Is there a gap in a qutrit chain with the moves 02 ↔ 11, 12 ↔ 22 and 20 ↔ 21?

Each site of an infinite chain has the states |0⟩, |1⟩, |2⟩, and H = Σhᵢ, where hᵢ acts on 2 consecutive sites as P₁ + 2P₂ + P₃ + 2P₄, with orthogonal projectors on
P₁: |02⟩ − 2|11⟩
P₂: 2|12⟩ − 3|22⟩
P₃: 3|20⟩ − 2|21⟩
P₄: |01⟩
Bound Δ, the infimum of the positive spectrum over all finite defects and domain walls between zero-energy states.

All bounds are rounded outwards (lower ones down, upper ones up). The percentage width comes from the printed bounds, as does the percentage after “at least”, which is rounded down.

Up to period 3, the repeating pattern on which no term acts is 0.

Upper bounds. H maps a finite defect in such patterns only to other shapes and positions of it, and any positive level among these is at least Δ (z is the Bloch phase per step, tried at ±1). A search of hundreds of defects for low levels gave these examples:
- …000 1 000… cannot move. On it H = 2.
- …000 2 000… reaches more than 1000 shapes. Keeping 3, 10, 40, 200, 1000 of them, always adding the narrowest neighbour (widths up to 2, 4, 4, 6, 7), and minimizing ⟨H²⟩/⟨H⟩, which ignores zero modes, gives Δ ≤ 0.708, 0.148728, 0.148728, 0.148728, 0.148728, the last at z = 1.

On 3 sites, h₁+h₂ splits the strings on which it acts into connected classes:
001 (and 2 more with this spectrum): 2
002 011: [[1,−2], [−2,14]]/5, characteristic polynomial 5x² − 15x + 2, eigenvalues (15 − √185)/10, (15 + √185)/10
the 9 strings connected to 012: eigenvalues 0.119, 0.484, 0.802, 1.14, …
020 021 102 110 111: [[58,−30,0,−26,0], [−30,33,0,0,−26], [0,0,13,0,−26], [−26,0,0,52,0], [0,−26,−26,0,104]]/65, characteristic polynomial x(1625x⁴ − 6500x³ + 8385x² − 3770x + 404), eigenvalues 0, 0.154, 0.648, 1.35, 1.85
120 121 220 221: [[17,−6,−12,0], [−6,12,0,−12], [−12,0,27,−6], [0,−12,−6,22]]/13, eigenvalues 0, 1, 2, 3
200 210: [[9,−6], [−6,4]]/13, eigenvalues 0, 1

Lower bounds. Let εₘ be the least nonzero level of m consecutive terms with open ends. Terms more than 1 apart commute, so their products are ≥ 0, and ‖h‖ ≤ 2. Squaring the block and adding its translates, as Knabe did, then gives Δ ≥ (mεₘ − 2)/(m − 1), which no length below makes positive. More flexibly, a semidefinite program makes Σᵢⱼhᵢhⱼ/(m − |i − j|) − γΣhᵢ/m + Y⊗1 − 1⊗Y ≥ 0 on the block, where Y acts on the excited states of m − 1 terms, within each class of strings that they connect. Over all translates Y cancels and only distant products are missing, so H² ≥ γH and Δ ≥ γ.
m | largest matrix | εₘ ≥ | in the class of | unknowns in Y | γ | seconds
2 | 9 | 0.1188 | 012 | 4 | fails (≈ −1.4) | 0.02
3 | 36 | 0.0310 | 0012 | 68 | fails (≈ −0.15) | 0.04
4 | 196 | 0.0320 | 00012 | 913 | 0.148727 | 1

What mattered at m = 4. Each version of that inequality is limited by a worst block state (uncertified), whose products at distance 0, 1, … add up to about the best γ, in units of its energy. With Y = 0 it has 48, 47, 4, 1% of its energy on successive terms, whereas Y forces equal shares.
version | % of its energy in the leading parts of h | products by distance | γ
Y = 0 | P₂: 69, P₁: 22, P₃: 5, P₄: 4 | 1.725, −2.145, 0.045, 0.002 | none
no products beyond distance 1 | P₁: 62, P₂: 15, P₄: 13, P₃: 10 | 1.276, −1.482 | none
full | P₁: 78, P₄: 22, the rest: <1 | 1.224, −1.251, 0.173, 0.003 | 0.148727

So 0.148727 ≤ Δ ≤ 0.148728, a width of under 0.001% of the upper bound. The level ε₄ ≤ 0.0321, with 26, 54, 19, 1% of its energy on successive terms, lies at least 78% below Δ: the ends put it inside the bulk gap.